Two-electron density-matrix bounds for AgF₄⁻, (12e, 8o)

The model geometry is planar D4h, with these bond lengths in Å: each Ag–F 1.91. H is the Coulomb Hamiltonian of 12 electrons in the 8 natural orbitals of a ¹Ag CASSCF/def2-SVP (core potential on Ag) solution, with 22 inner orbitals (5 ag, 1 b₁g, 1 b₂g, 2 b₃g, 5 b₁u, 5 b₂u, 3 b₃u) kept full. This finite model is defined by its integrals in double precision, and its lower bounds say nothing about the continuum.

Orbitals (D2h labels; main atomic weights; outer means beyond the valence shells):
1 (b₃g), 2 (b₁g), 3 (b₂g), 4 (ag): Ag 4d
5 (ag): σ(Ag–F); F 2p 91%
6 (ag): σ(Ag–F); F 2p 57%, Ag 4d 43%
7 (ag): σ*(Ag–F); Ag 4d 53%, F 2p 43%
8 (ag): partly outer Ag s

The determinant Φ with occupations |22222200⟩ lies at −543.4305 hartree. E is H's lowest singlet eigenvalue, in millihartree (mEh) from there, and −E will be called the correlation energy. How closely does each positivity condition bound E, and what does it forbid?

Energy bounds are rounded outwards (lower ones down, upper ones up). The gaps and percentages that follow come from the printed numbers, and are rounded down where marked ≥.

⟨H⟩ is linear in the one- and two-electron density matrices (the moments), so its minimum under conditions that every state obeys is a lower bound, here certified in interval arithmetic. The minimizing moments are called the optimum. With annihilators a, occupations n = a†a and their total N, ⟨B†B⟩ ≥ 0 for any linear combination B of monomials aa (D), a†a† (Q) or a†a (G). For aaa (T1) or a†aa (T2), the three-electron terms cancel in ⟨B†B + BB†⟩ ≥ 0. The moments are spin-invariant, and obey the sum rules ⟨X(N − 12)⟩ = ⟨XS_z⟩ = 0 for X = 1 or a†a. So the 12 electrons form 21 singlet and 45 triplet pairs, and the 4 holes 3 and 3. The 370 distinct moments fill blocks of these sizes.
operators | Ag | B₁g | B₂g | B₃g
D, Q, spin 0 | 18 | 6 | 6 | 6
D, Q, spin 1 | 10 | 6 | 6 | 6
G, spin 0 | 28 | 12 | 12 | 12
G, spin 1 | 28 | 12 | 12 | 12
T1, spin 1/2 | 57 | 37 | 37 | 37
T1, spin 3/2 | 11 | 15 | 15 | 15
T2, spin 1/2 | 176 | 112 | 112 | 112
T2, spin 3/2 | 68 | 52 | 52 | 52

H couples Φ by V = 132 mEh to a function with occupations |22222020⟩ that lies Δ = 805 above it, so those two alone reach about Δ/2 − √(V² + Δ²/4) = −21. Full CI (108 ¹Ag functions) gives a state Ψ with the leading weights |22222200⟩ 0.962, |22222020⟩ 0.021, |22221111⟩ 0.0054, |22220220⟩ 0.0038, |22212111⟩ 0.0017, |22202220⟩ 0.0014 and occupations 1.999, 1.997, 1.997, 1.994, 1.985, 1.949, 0.067, 0.010. Ψ proves E ≤ −37.2743 and is numerically exact, so a lower bound's gap to that is its own slack. Among cheaper upper bounds, CISD (37 functions) gives −36.85 and CISDT (75 functions) gives −37.06.

In the ladder, Pauli caps each spin orbital at one electron. An eigenvalue is the least value of a condition's mean square over B with coefficients of norm 1, and the last column has those below −10⁻⁵ of the next two conditions, at each optimum.
conditions | E ≥ | gap | gap over −E | seconds | eigenvalues
D | −5996 | 5958.7257 | 15986% | 0.09 | Q −2.9, G −20
D+Pauli | −3643 | 3605.7257 | 9673% | 0.09 | Q −1.0, G −9.5
DQ | −65.5 | 28.2257 | 76% | 0.1 | G −0.15, T1 −0.063
DG | −55.79 | 18.5157 | 50% | 0.2 | Q −0.15, T1 −0.15
DQG | −38.377 | 1.1027 | 3.0% | 0.2 | T1 −0.00099, T2 −0.0019
DQG+T1 | −38.006 | 0.7317 | 2.0% | 0.5 | T2 −0.00088
DQG+T2 | −37.2857 | 0.0114 | 0.031% | 2.8 | –
DQG+T1+T2 | −37.2857 | 0.0114 | 0.031% | 3.0 | –

D alone lets orbital 6 [σ(Ag–F)] hold 3.87 electrons, and Pauli closes 39% of the D gap.

The D+Pauli optimum violates Q, for example on orbitals 4 [Ag 4d] and 7 [σ*(Ag–F)]. For B = a†₄↑a†₇↑, B†B = (1−n₄↑)(1−n₇↑) = 1 − n₄↑ − n₇↑ + n₄↑n₇↑ has the mean 0.001 in Ψ, but −0.916 in that optimum. In all, Q closes 99.2% of the D+Pauli gap. Imposing this inequality alone gives E ≥ −3628, or 0.4% of the gain from Q. All of Q on these 2 orbitals gives E ≥ −3571, or 2.0% of that gain.

The DQ optimum violates G, for example on orbitals 4 [Ag 4d], 6 [σ(Ag–F)], 7 [σ*(Ag–F)] and 8 [partly outer Ag s]. Take B₁ = a†₇↑a₆↑, B₂ = a†₆↓a₇↓ and B₃ = a†₄↑a₈↑.
rounded mean of | Ψ | DQ
B₁†B₁ = n₆↑(1−n₇↑) = n₆↑ − n₆↑n₇↑ | 0.965 | 0.963
B₂†B₂ = (1−n₆↓)n₇↓ = n₇↓ − n₆↓n₇↓ | 0.024 | 0.025
B₃†B₃ = (1−n₄↑)n₈↑ = n₈↑ − n₄↑n₈↑ | 0.001 | 0.014
B₁†B₂ = a†₆↑a₇↑a†₆↓a₇↓ = a†₆↑a†₆↓a₇↓a₇↑ | −0.144 | −0.152
B₁†B₃ = a†₆↑a₇↑a†₄↑a₈↑ = −a†₄↑a†₆↑a₈↑a₇↑ | −0.015 | −0.112
B₂†B₃ = a†₇↓a₆↓a†₄↑a₈↑ = −a†₄↑a†₇↓a₈↑a₆↓ | 0.002 | −0.001
For B = B₁ + 3B₂ + 3B₃, the last column gives ⟨B†B⟩ = 0.963 + 9×0.025 + 9×0.014 − 6×0.152 − 6×0.112 − 18×0.001 = −0.288, against 0.272 in Ψ. In all, G closes 96% of the DQ gap. Imposing this 3×3 block alone gives E ≥ −59.8, or 21% of the gain from G. All of G on these 4 orbitals gives E ≥ −52.88, or 47% of that gain.

The DG optimum violates Q, for example on orbitals 6 [σ(Ag–F)] and 7 [σ*(Ag–F)]. For B = a†₆↑a†₇↑, B†B = (1−n₆↑)(1−n₇↑) = 1 − n₆↑ − n₇↑ + n₆↑n₇↑ has the mean 0.001 in Ψ, but −0.025 in that optimum. In all, Q closes 94% of the DG gap. Imposing this inequality alone gives E ≥ −51.15, or 27% of the gain from Q. All of Q on these 2 orbitals gives E ≥ −50.55, or 30% of that gain.

The DQG optimum violates T1, for example on orbitals 4 [Ag 4d], 5, 6 [σ(Ag–F)] and 8 [partly outer Ag s]. Take B₁ = a₈↑a₆↓a₆↑, B₂ = a₈↑a₅↓a₅↑ and B₃ = a₈↑a₅↓a₄↑ (braces are anticommutators).
rounded mean of | Ψ | DQG
{B₁†, B₁} = n₆↑n₆↓n₈↑ + (1−n₆↑)(1−n₆↓)(1−n₈↑) = 1 − n₆↑ − n₆↓ − n₈↑ + n₆↑n₆↓ + n₆↑n₈↑ + n₆↓n₈↑ | 0.02253 | 0.02352
{B₂†, B₂} = n₅↑n₅↓n₈↑ + (1−n₅↑)(1−n₅↓)(1−n₈↑) | 0.00537 | 0.00443
{B₃†, B₃} = n₄↑n₅↓n₈↑ + (1−n₄↑)(1−n₅↓)(1−n₈↑) | 0.00244 | 0.00190
{B₁†, B₂} = [n₈↑ + (1−n₈↑)]a†₆↑a†₆↓a₅↓a₅↑ = a†₆↑a†₆↓a₅↓a₅↑ | 0.00944 | 0.00916
{B₁†, B₃} = [n₈↑ + (1−n₈↑)]a†₆↑a†₆↓a₅↓a₄↑ = a†₆↑a†₆↓a₅↓a₄↑ | −0.00218 | −0.00285
{B₂†, B₃} = [n₅↓n₈↑ − (1−n₅↓)(1−n₈↑)]a†₅↑a₄↑ = −(1 − n₅↓ − n₈↑)a†₅↑a₄↑ | −0.00205 | −0.00244
For B = B₁ − 3B₂ − 2B₃, the last column gives ⟨B†B + BB†⟩ = 0.02352 + 9×0.00443 + 4×0.00190 − 6×0.00916 + 4×0.00285 − 12×0.00244 = −0.00185, against 0.00810 in Ψ. In all, T1 closes 34% of the DQG gap. Imposing this 3×3 block alone gives E ≥ −38.373, or 1.1% of the gain from T1. All of T1 on these 4 orbitals gives E ≥ −38.347, or 8.1% of that gain.

The DQG optimum violates T2, for example on orbitals 4 [Ag 4d], 5, 6 [σ(Ag–F)] and 7 [σ*(Ag–F)]. Take B₁ = a†₆↓a₇↑a₅↑, B₂ = a†₅↓a₇↑a₆↑ and B₃ = a†₄↓a₇↑a₆↑.
rounded mean of | Ψ | DQG
{B₁†, B₁} = n₅↑(1−n₆↓)n₇↑ + (1−n₅↑)n₆↓(1−n₇↑) = n₆↓ − n₅↑n₆↓ + n₅↑n₇↑ − n₆↓n₇↑ | 0.02218 | 0.02320
{B₂†, B₂} = (1−n₅↓)n₆↑n₇↑ + n₅↓(1−n₆↑)(1−n₇↑) | 0.00440 | 0.00367
{B₃†, B₃} = (1−n₄↓)n₆↑n₇↑ + n₄↓(1−n₆↑)(1−n₇↑) | 0.00290 | 0.00265
{B₁†, B₂} = −[n₇↑ + (1−n₇↑)]a†₅↑a†₅↓a₆↓a₆↑ = −a†₅↑a†₅↓a₆↓a₆↑ | −0.00944 | −0.00916
{B₁†, B₃} = [n₇↑ + (1−n₇↑)]a†₄↓a†₅↑a₆↓a₆↑ = a†₄↓a†₅↑a₆↓a₆↑ | 0.00218 | 0.00285
{B₂†, B₃} = −[n₆↑n₇↑ − (1−n₆↑)(1−n₇↑)]a†₄↓a₅↓ = (1 − n₆↑ − n₇↑)a†₄↓a₅↓ | −0.00176 | −0.00224
For B = B₁ + 3B₂ + B₃, the last column gives ⟨B†B + BB†⟩ = 0.02320 + 9×0.00367 + 0.00265 − 6×0.00916 + 2×0.00285 − 6×0.00224 = −0.00382, against 0.00184 in Ψ. In all, T2 closes 99% of the DQG gap. Imposing this 3×3 block alone gives E ≥ −38.347, or 2.7% of the gain from T2. All of T2 on these 4 orbitals gives E ≥ −38.153, or 21% of that gain.

The DQG+T1 optimum violates T2, for example on orbitals 6 [σ(Ag–F)], 7 [σ*(Ag–F)] and 8 [partly outer Ag s]. Take B₁ = a†₆↓a₈↑a₇↑, B₂ = a†₇↓a₈↑a₆↑ and B₃ = a†₈↓a₇↑a₆↑.
rounded mean of | Ψ | DQG+T1
{B₁†, B₁} = (1−n₆↓)n₇↑n₈↑ + n₆↓(1−n₇↑)(1−n₈↑) = n₆↓ − n₆↓n₇↑ − n₆↓n₈↑ + n₇↑n₈↑ | 0.96159 | 0.96154
{B₂†, B₂} = n₆↑(1−n₇↓)n₈↑ + (1−n₆↑)n₇↓(1−n₈↑) | 0.02244 | 0.02295
{B₃†, B₃} = n₆↑n₇↑(1−n₈↓) + (1−n₆↑)(1−n₇↑)n₈↓ | 0.00870 | 0.00815
{B₁†, B₂} = −[n₈↑ + (1−n₈↑)]a†₇↑a†₇↓a₆↓a₆↑ = −a†₇↑a†₇↓a₆↓a₆↑ | 0.14395 | 0.14611
{B₁†, B₃} = [n₇↑ + (1−n₇↑)]a†₈↑a†₈↓a₆↓a₆↑ = a†₈↑a†₈↓a₆↓a₆↑ | −0.01514 | −0.01370
{B₂†, B₃} = −[n₆↑ + (1−n₆↑)]a†₈↑a†₈↓a₇↓a₇↑ = −a†₈↑a†₈↓a₇↓a₇↑ | −0.00471 | −0.00507
For B = B₁ − 7B₂ − 3B₃, the last column gives ⟨B†B + BB†⟩ = 0.96154 + 49×0.02295 + 9×0.00815 − 14×0.14611 + 6×0.01370 − 42×0.00507 = −0.01684, against 0.01717 in Ψ. In all, T2 closes 98% of the DQG+T1 gap. Imposing this 3×3 block alone gives E ≥ −37.975, or 4.3% of the gain from T2. All of T2 on these 3 orbitals gives E ≥ −37.972, or 4.7% of that gain.

The optima's moments, here and above, are uncertified. In this selection, n with no arrow counts both spins, and S is an orbital's spin.
rounded mean of | Ψ | DQG+T1+T2 | DQG+T1 | DQG | DQ
n₁ | 1.999 | 1.999 | 1.999 | 1.999 | 1.996
n₂, n₃ | 1.997 | 1.997 | 1.997 | 1.997 | 1.997
n₄ | 1.994 | 1.994 | 1.994 | 1.993 | 1.968
n₅ | 1.985 | 1.985 | 1.985 | 1.984 | 1.970
n₆ | 1.949 | 1.949 | 1.948 | 1.947 | 1.950
n₇ | 0.067 | 0.068 | 0.069 | 0.070 | 0.074
n₈ | 0.010 | 0.010 | 0.011 | 0.012 | 0.050
a†₇↑a†₇↓a₆↓a₆↑ | −0.144 | −0.144 | −0.146 | −0.147 | −0.152
a†₇↑a†₇↓a₅↓a₅↑ | −0.061 | −0.061 | −0.059 | −0.058 | −0.078
a†₇↑a†₇↓a₄↓a₄↑ | −0.037 | −0.037 | −0.036 | −0.035 | −0.040
S₇·S₈ | −0.005 | −0.005 | −0.005 | −0.005 | −0.002

So −37.2857 ≤ E ≤ −37.2743. CISD provably holds at least 36.85/38.377 ≥ 96.0% of the correlation energy by DQG, and 36.85/37.2857 ≥ 98.8% by DQG+T1+T2.